Quantum bond vibrations in a C₂₆H₁₆ skeleton with six six-membered rings

In a Su–Schrieffer–Heeger model without Coulomb terms, 26 π electrons in all, each of spin ½, move on 26 carbon atoms, bonded along 1–2–3–4–5–6–7–8–9–10–1, 3–8, 6–14–13–12–11–7, 11–18–17–16–15–12, 15–22–23–24–25–26–21–22, 16–19–20–21. The one-electron matrix h has −t on each of the 31 bonds, and each t is the coordinate of its own untruncated oscillator, with the potential (t − 1)²/κ and the quantum ω. In units of an unstrained bond's hopping, κ = 0.5 and ω = 0.1. Enclose the ground energy E, counted from the free oscillators' zero-point energy.

Bounds are rounded outwards (lower ones down, upper ones up), and both terms of a bond's energy are rounded so as to lower it. The tables' gaps come from the printed numbers.

At t = 1, det(x + h) = (x¹³ − x¹² − 15x¹¹ + 13x¹⁰ + 84x⁹ − 63x⁸ − 224x⁷ + 147x⁶ + 298x⁵ − 174x⁴ − 185x³ + 98x² + 41x − 21)(x¹³ + x¹² − 15x¹¹ − 13x¹⁰ + 84x⁹ + 63x⁸ − 224x⁷ − 147x⁶ + 298x⁵ + 174x⁴ − 185x³ − 98x² + 41x + 21). The occupied Hückel levels are −2.568, −2.369, −2.055, −1.820, −1.576, −1.463, −1.352, −1.206, −1.144, −0.938, −0.729, −0.582, −0.539, which before rounding give −36.683. A Lewis structure that doubles 1–10, 2–3, 4–5, 6–7, 8–9, 11–18, 12–15, 13–14, 16–17, 19–20, 21–26, 22–23, 24–25, at t = 1.5, gives E ≤ −13·2.5 = −32.5.

At any geometry the electrons' energy is at least −tr|X|, with X = h − μ, and tr|X| ≤ tr(A + XA⁻¹X)/2 for every matrix A > 0. That is quadratic in the t's, so H lies above a set of softened harmonic oscillators. For μ = 0 and a diagonal A, each atom adds −A/2. A bond gains −ct², with c the mean of 1/A on its two atoms, and its ground energy is −c/(1 − κc) + (ω/2)(√(1 − κc) − 1).
A = 2.1, as in McClelland's bound, gives E ≥ −26·1.05 − 31(0.625 + 0.0064) = −46.8734. Better, take A = 1.9 on the 16 atoms with two bonds and 2.3 on the ten atoms with three bonds:
ten bonds of type 2–2: c = 10/19, 1 − κc = 14/19, energy −0.7143 − 0.0071
twelve bonds of type 2–3: c = 210/437, 1 − κc = 332/437, energy −0.6326 − 0.0065
nine bonds of type 3–3: c = 10/23, 1 − κc = 18/23, energy −0.5556 − 0.0058
So E ≥ −(16·1.9 + 10·2.3)/2 − 10·0.7214 − 12·0.6391 − 9·0.5614 = −46.6358.

From above, relaxing the bonds to t = 1 + κp, with p the bond order, moves the levels to −3.28, −3.04, −2.67, −2.38, −2.06, −1.90, −1.78, −1.57, −1.47, −1.21, −1.01, −0.80, −0.74, at an elastic cost of 5.579. From the unrounded levels, that determinant gives E ≤ −42.246, and mixing in states with one phonon and one electron–hole pair gives E ≤ −42.321 (60 ms). The unrounded levels' HOMO–LUMO gap goes from 1.079 to 1.488. The tables give upper minus lower bound relative to the upper bound's gain over Hückel, here 5.638. The choice A = |X|, with μ at the Fermi level, makes the inequality exact at one geometry. At the relaxed one its diagonal is 1.77, 1.71, 2.05, 1.71, 1.72, 2.04, 1.97, 2.03, 1.72, 1.76, 2.01, 2.01, 1.72, 1.71, 1.97, 2.04, 1.71, 1.72, 1.72, 1.71, 2.05, 2.03, 1.72, 1.76, 1.77, 1.71. The first two rows are worked above, and each later bound is a separate certificate with a full matrix A.
A | E ≥ | gap
a number | −46.8734 | 81%
by number of bonds | −46.6358 | 77%
|X| with every t ≈ 1.30 | −42.596 | 4.9%
|X| at the relaxed geometry | −42.532 | 3.7%
optimized (20 ms) | −42.530 | 3.7%

At the relaxed geometry the comparison potential touches the true one and is convex, so for classical nuclei that geometry is the global minimum (to 10⁻⁶ in energy). The optimized A leaves frequencies of 0.76 to 0.88 times ω. Against the determinant it loses 0.284, 0.70% of that in the potential's minimum and 99.30% in zero-point energy, while the phonon admixture gains 0.075. Uncertified:
bonds | Hückel p | relaxed t | mean t in the lower bound
1–2, 9–10, 23–24, 25–26 | 0.71 | 1.36 | 1.36
1–10, 24–25 | 0.62 | 1.30 | 1.30
2–3, 21–26 | 0.57 | 1.28 | 1.28
3–4, 5–6, 16–19, 20–21 | 0.52 | 1.25 | 1.25
3–8, 21–22 | 0.53 | 1.28 | 1.27
4–5, 19–20 | 0.76 | 1.39 | 1.39
6–7, 15–16 | 0.57 | 1.30 | 1.29
6–14, 16–17 | 0.53 | 1.26 | 1.26
7–8, 15–22 | 0.48 | 1.23 | 1.23
7–11, 12–15 | 0.50 | 1.25 | 1.25
8–9, 22–23 | 0.58 | 1.29 | 1.29
11–12 | 0.55 | 1.29 | 1.28
11–18, 12–13 | 0.54 | 1.26 | 1.26
13–14, 17–18 | 0.75 | 1.38 | 1.38

one change | range of relaxed t | E ≥, relaxed A | E ≥, optimized A | E ≤ | gap
ω = 0.03 | as above | −42.333 | −42.333 | −42.270 | 1.1%
ω = 0.3 | as above | −43.100 | −43.083 | −42.449 | 11%
ω = 0.5 | as above | −43.668 | −43.622 | −42.556 | 18%
ω = 1 | as above | −45.090 | −44.920 | −42.769 | 35%
κ = 0.1 | 1.05 to 1.08 | −37.859 | −37.859 | −37.811 | 4.3%
κ = 0.2 | 1.10 to 1.15 | −39.031 | −39.031 | −38.939 | 4.1%
κ = 0.3 | 1.14 to 1.23 | −40.200 | −40.199 | −40.067 | 3.9%
κ = 1.2 | 1.53 to 1.98 | −50.654 | −50.647 | −50.222 | 3.1%
κ = 1.5 | 1.65 to 2.24 | −54.131 | −54.122 | −53.620 | 3.0%